Sums of squares for the gap of a 5-state chain with a matrix-product ground state

On an infinite chain with the states |0⟩, |1⟩, |2⟩, |3⟩, |4⟩, Ω has amplitudes ⋯A(s₁)A(s₂)⋯, where
A(0) = [[0,0,1], [−1,0,0], [0,1,0]]
A(1) = [[0,0,1], [1,0,0], [0,−1,0]]
A(2) = [[0,1,0], [0,0,−1], [−1,0,0]]
A(3) = [[0,0,1], [1,0,0], [0,1,0]]
A(4) = [[1,0,0], [0,−1,0], [0,0,−1]]
In H = Σhᵢ, each h = 3P₁ + P₂ + P₃ acts on 2 adjacent sites. The P's project on the spans of these orthogonal vectors (squared norms in brackets):
P₁: φ₁ = |00⟩ + |31⟩ (2); φ₂ = |01⟩ + |13⟩ (2); φ₃ = |03⟩ + |11⟩ (2); φ₄ = |10⟩ − |33⟩ (2); φ₅ = |01⟩ − |13⟩ + 2|30⟩ (6); φ₆ = |03⟩ − |11⟩ + 2|24⟩ (6); φ₇ = |10⟩ + |33⟩ − 2|42⟩ (6); φ₈ = 3|00⟩ + 2|01⟩ − 2|03⟩ + 2|10⟩ + 2|11⟩ − 2|13⟩ + 2|24⟩ − 2|30⟩ − 3|31⟩ + 2|33⟩ + 2|42⟩ (54)
P₂: φ₉ = |02⟩ − |20⟩ (2); φ₁₀ = |12⟩ + |23⟩ (2); φ₁₁ = |02⟩ + |20⟩ + 2|44⟩ (6); φ₁₂ = 2|02⟩ + 3|12⟩ + 2|20⟩ + 6|21⟩ − 3|23⟩ − 6|32⟩ − 2|44⟩ (102)
P₃: φ₁₃ = |14⟩ + |43⟩ (2); φ₁₄ = |22⟩ − |34⟩ (2); φ₁₅ = |22⟩ + |34⟩ + 2|41⟩ (6); φ₁₆ = 6|04⟩ + 3|14⟩ − 2|22⟩ − 2|34⟩ + 6|40⟩ + 2|41⟩ − 3|43⟩ (102)
Bound the bulk gap Δ.

All bounds are rounded outwards (lower ones down, upper ones up). The percentage width comes from the printed bounds.

The entries of A(s₁)A(s₂) give the 2-site states that occur in Ω:
(1,1): −|02⟩ − |12⟩ − |20⟩ + |21⟩ + |23⟩ − |32⟩ + |44⟩
(1,2): |00⟩ − |01⟩ + |03⟩ + |10⟩ − |11⟩ + |13⟩ − |24⟩ + |30⟩ − |31⟩ + |33⟩ + |42⟩
(1,3): −|04⟩ − |14⟩ − |22⟩ − |34⟩ + |40⟩ + |41⟩ + |43⟩
(2,1): −|04⟩ + |14⟩ + |22⟩ + |34⟩ + |40⟩ − |41⟩ − |43⟩
(2,2): −|02⟩ + |12⟩ − |20⟩ + |21⟩ − |23⟩ + |32⟩ + |44⟩
(2,3): −|00⟩ − |01⟩ − |03⟩ + |10⟩ + |11⟩ + |13⟩ + |24⟩ + |30⟩ + |31⟩ + |33⟩ + |42⟩
(3,1): −|00⟩ + |01⟩ + |03⟩ + |10⟩ − |11⟩ − |13⟩ − |24⟩ − |30⟩ + |31⟩ + |33⟩ + |42⟩
(3,2): −|04⟩ + |14⟩ − |22⟩ − |34⟩ − |40⟩ + |41⟩ − |43⟩
(3,3): −|02⟩ + |12⟩ − |20⟩ − |21⟩ − |23⟩ − |32⟩ + |44⟩
They span 9 of 25 dimensions. Products of length 2 span all 3×3 matrices and 3 sites have exactly 9 zero-energy states. So on any longer stretch those differ only by their end indices, and Ω is the infinite chain's only one.

The transfer map E(X) = ΣA(s)XA(s)ᵀ is [[1,1,3], [3,1,1], [1,3,1]] on X₁₁,X₂₂,X₃₃ and [[−1,−1,1], [−1,1,1], [−1,1,−1]] on X₁₂,X₂₃,X₃₁ (likewise transposed). From (x − 5)(x² + 2x + 4)(x³ + x² − 2x − 4)² = 0 its top eigenvalue is λ = 5, with left eigenvector L = diag(1, 1, 1) and right R = diag(1, 1, 1). The next in modulus is 2.00e^(±0.67πi), so the correlation length is 1.09.

Upper bound. Superpose, with phases zˣ = e^(ikx), the states in which site x has B in place of A, where B(0) = 2e₃₃, B(1) = −e₃₃, B(2) = 2e₁₃, B(3) = −e₂₂ + 2e₃₃, B(4) = −2e₂₃ in matrix units eᵢⱼ. A term of H feels only the copies with B under it, and each φ contributes:
φ | N = ⟨φ|BA + zAB⟩ | weight × tr(N†LNR)/‖φ‖²
φ₁ | ze₁₃ − e₂₁ | 3
φ₂ | ze₁₃ + (−3+z)e₃₂ | 33/2 − 9 cos k
φ₃ | ze₁₃ + (3−z)e₃₂ | 33/2 − 9 cos k
φ₄ | e₂₁ + (−3+z)e₃₂ | 33/2 − 9 cos k
φ₅ | ze₁₃ + 2e₂₁ + (3−z)e₃₂ | 15/2 − 3 cos k
φ₆ | (−4−z)e₁₃ + (1−z)e₃₂ | 19/2 + 3 cos k
φ₇ | −5e₂₁ + (1−z)e₃₂ | 27/2 − cos k
φ₈ | (−4+z)e₁₃ + 3e₂₁ + (6−2z)e₃₂ | 11/3 − (16/9) cos k
φ₉ | −2e₁₂ − 2e₃₁ | 4
φ₁₀ | (2−z)e₁₂ + e₃₁ | 3 − 2 cos k
φ₁₁ | 2e₁₂ + 4e₂₃ − 2e₃₁ | 4
φ₁₂ | (−14+3z)e₁₂ + (−10−6z)e₂₃ + 11e₃₁ | 77/17 + (6/17) cos k
φ₁₃ | (−2+z)e₂₂ + e₃₃ | 3 − 2 cos k
φ₁₄ | −2e₁₁ − e₂₂ + 2e₃₃ | 9/2
φ₁₅ | −2e₁₁ + 5e₂₂ + (−2−2z)e₃₃ | 37/6 + (4/3) cos k
φ₁₆ | 4e₁₁ + (−4−3z)e₂₂ + (−5−2z)e₃₃ | 35/51 + (22/51) cos k
The sum 5944/51 − (4844/153) cos k, over λ²tr(LR) = 75, is the energy per site: 764/675 at k = 0. Copies 0,1,2,3 sites apart overlap by 6/5, 11/75, 2/15, 28/1875, and the Fourier sum of all overlaps is the squared norm per site, 31/17. So Δ ≤ 0.621. The single mode Σₓe^(ikx)(Oₓ − ⟨O⟩)Ω with O = |2⟩⟨0| and k = 0 gives 1.29. Optimizing B on 1, 2, 3 sites (36, 180, 900 parameters, 8 s) gives Δ ≤ 0.396, 0.319, 0.305 at k = 2π/3.

Lower bounds. Let εₘ be the least nonzero level of m consecutive terms with open ends. Terms more than 1 apart commute, so their products are ≥ 0, and ‖h‖ ≤ 3. Squaring the block and adding its translates, as Knabe did, then gives Δ ≥ (mεₘ − 3)/(m − 1), which no length below makes positive. More flexibly, a semidefinite program makes Σᵢⱼhᵢhⱼ/(m − |i − j|) − γΣhᵢ/m + Y⊗1 − 1⊗Y ≥ 0 on the block, where Y acts on the excited states of m − 1 terms, within each class of strings that they connect. Over all translates Y cancels and only distant products are missing, so H² ≥ γH and Δ ≥ γ.
m | largest matrix | εₘ ≥ | unknowns in Y | γ | seconds
2 | 47 | 0.1902 | 56 | fails (≈ −0.75) | 0.06
3 | 219 | 0.2524 | 2322 | 0.121 | 8

What mattered at m = 3. Each version of that inequality is limited by a worst block state (uncertified), whose products at distance 0, 1, … add up to about the best γ, in units of its energy. With Y = 0 it has 25, 50, 25% of its energy on successive terms, whereas Y forces equal shares.
version | % of its energy in the leading parts of h | products by distance | γ
Y = 0 | P₁: 54, P₃: 27, P₂: 19 | 2.072, −2.480, 0.116 | none
no products beyond distance 1 | P₁: 41, P₃: 33, P₂: 26 | 1.826, −2.096 | none
full | P₃: 35, P₂: 33, P₁: 32 | 1.636, −1.665, 0.151 | 0.121
The best trial state puts 34, 33, 33% of its energy in P₁, P₂, P₃.

So 0.121 ≤ Δ ≤ 0.305, a width of 60% of the upper bound. A ring of 6 sites has gap 0.298 (uncertified).